Free energy of the spin-1 Ising antiferromagnet in a field on the simple cubic lattice

The infinite simple cubic lattice has a site at each integer (x,y,z). Bonds join sites that differ by (1,0,0), (0,1,0) or (0,0,1). Each site has a spin σ = +1, 0 or −1. The Boltzmann weight has a factor (4/5)^(σᵢσⱼ) for each bond and (4/3)^σᵢ for each site. Z sums these weights on a box of N sites with free boundaries. Bound p = lim (ln Z)/N, which is −βf per site.

Bounds are rounded outwards (lower ones down, upper ones up). Gaps and percentages come from the printed numbers, unless stated otherwise.

Give the states +, 0, − independent probabilities (7/18, 1/3, 5/18) on every site. By Gibbs–Bogoliubov, p is at least any state's entropy plus its mean log weight, here 1.0893 + (1/27) ln(4/5) + (1/9) ln(4/3), so p ≥ 1.1130.

Order the sites by z, then y, then x, and write the weight as a product of one factor W per site, which depends on that site and on a few earlier ones, its shield. Summing over the last site turns its W into a number R(shield), and so on backwards, so each site multiplies Z by between min R and max R. Moving a positive factor from some sites in one W to their translates in another leaves p unchanged, and can make R more even. Site 0 is the origin, and its shield is the first k of 1, 2, … = (−1,0,0), (0,−1,0), (0,0,−1), (1,−1,0), (0,1,−1), (1,0,−1), (1,1,−1), (2,−1,0), (0,2,−1).

With nothing moved, only the sites that interact with site 0 matter.
W = (4/5)^(σ₀σ₁ + σ₀σ₂ + σ₀σ₃) · (4/3)^σ₀. The 27 sums run from R(++−) = 1.0667 + 1 + 0.9375 ≈ 3.004 to R(−−−) = 2.604 + 1 + 0.384 = 3.988.
Hence, rounding outwards, 3.004 ≤ e^p ≤ 3.989, and 1.099 ≤ p ≤ 1.384.

At k = 3, move factors from 1 to 0; 2 to 0 and 3 to 0.
W = (4/5)^(σ₀σ₁ + σ₀σ₂ + σ₀σ₃) · (4/3)^σ₀ · (33/34)^(3σ₀ − σ₁ − σ₂ − σ₃). The 27 sums run from R(+0−) = 1.219 + 1 + 0.820 = 3.039 to R(+++) = 0.683 + 1.094 + 1.752 = 3.529.
Hence, rounding outwards, 3.039 ≤ e^p ≤ 3.529, and 1.111 ≤ p ≤ 1.262.

At k = 5, move factors from 1,2 to 0,4; 2,3 to 0,5; 1 to 0; 2 to 0 and 3 to 0.
W = (4/5)^(σ₀σ₁ + σ₀σ₂ + σ₀σ₃) · (4/3)^σ₀ · (27/26)^(σ₀σ₄ + σ₀σ₅ − σ₁σ₂ − σ₂σ₃) · (29/30)^(2σ₀ − σ₁ − σ₃) · (36/37)^(σ₀ − σ₂). The 243 sums run from R(0−−−−) = 1.5908 + 0.9057 + 0.5156 ≈ 3.012 to R(+−+−−) = 1.0098 + 1.1229 + 1.2486 ≈ 3.381.
Hence, rounding outwards, 3.012 ≤ e^p ≤ 3.382, and 1.102 ≤ p ≤ 1.219.

Next, arbitrary moved factors are optimized for each side separately, the lower one by a local search. The upper bound is then the Markov entropy decomposition, which replaces the entropy per site by that of a site given its shield. Gaps are relative to Δ = p − 1.0986, the gain over uniformly random states, which is 0.0504 at the midpoint of the best bounds.
k | shield states | p ≥ | p ≤ | gap/Δ | time
3 | 27 | 1.116 | 1.214 | 194% | 0.1 s
4 | 81 | 1.118 | 1.187 | 137% | 0.2 s
5 | 243 | 1.123 | 1.180 | 113% | 0.3 s
6 | 729 | 1.138 | 1.162 | 48% | 0.6 s
7 | 2,187 | 1.138 | 1.160 | 44% | 3 s
8 | 6,561 | 1.138 | 1.160 | 44% | 10 s
9 | 19,683 | 1.140 | 1.158 | 36% | 42 s

Adding (1,0,−1) at k = 6 divides the gap by 2.4, while adding (2,−1,0) at k = 8 doesn't change it to the digits shown. The Bethe approximation, 1.1464, is not excluded by the bounds. At k = 5, the upper bound is 1.384 with nothing moved, 1.214 with one-site factors and 1.180 with pairs, as with all factors. Leaving one site that doesn't interact with site 0 out of the k = 5 shield raises the unrounded upper bound by these shares of Δ: (1,−1,0) 14%, (0,1,−1) 14%.

The local distribution that attains the k = 9 upper bound has, uncertified, ⟨σᵢσⱼ⟩ = −0.155 and ⟨σᵢ⟩ = 0.091, against 0.012 and 0.111 in the product state. With the weight (4/3)^(σᵢ) changed to w^(σᵢ), w = 10/9 gives p ≤ 1.146 and w = 8/5 gives p ≤ 1.180. As p is convex in ln w, with slope ⟨σᵢ⟩, chords to p ≥ 1.140 prove −0.04 ≤ ⟨σᵢ⟩ ≤ 0.22, averaged over sites.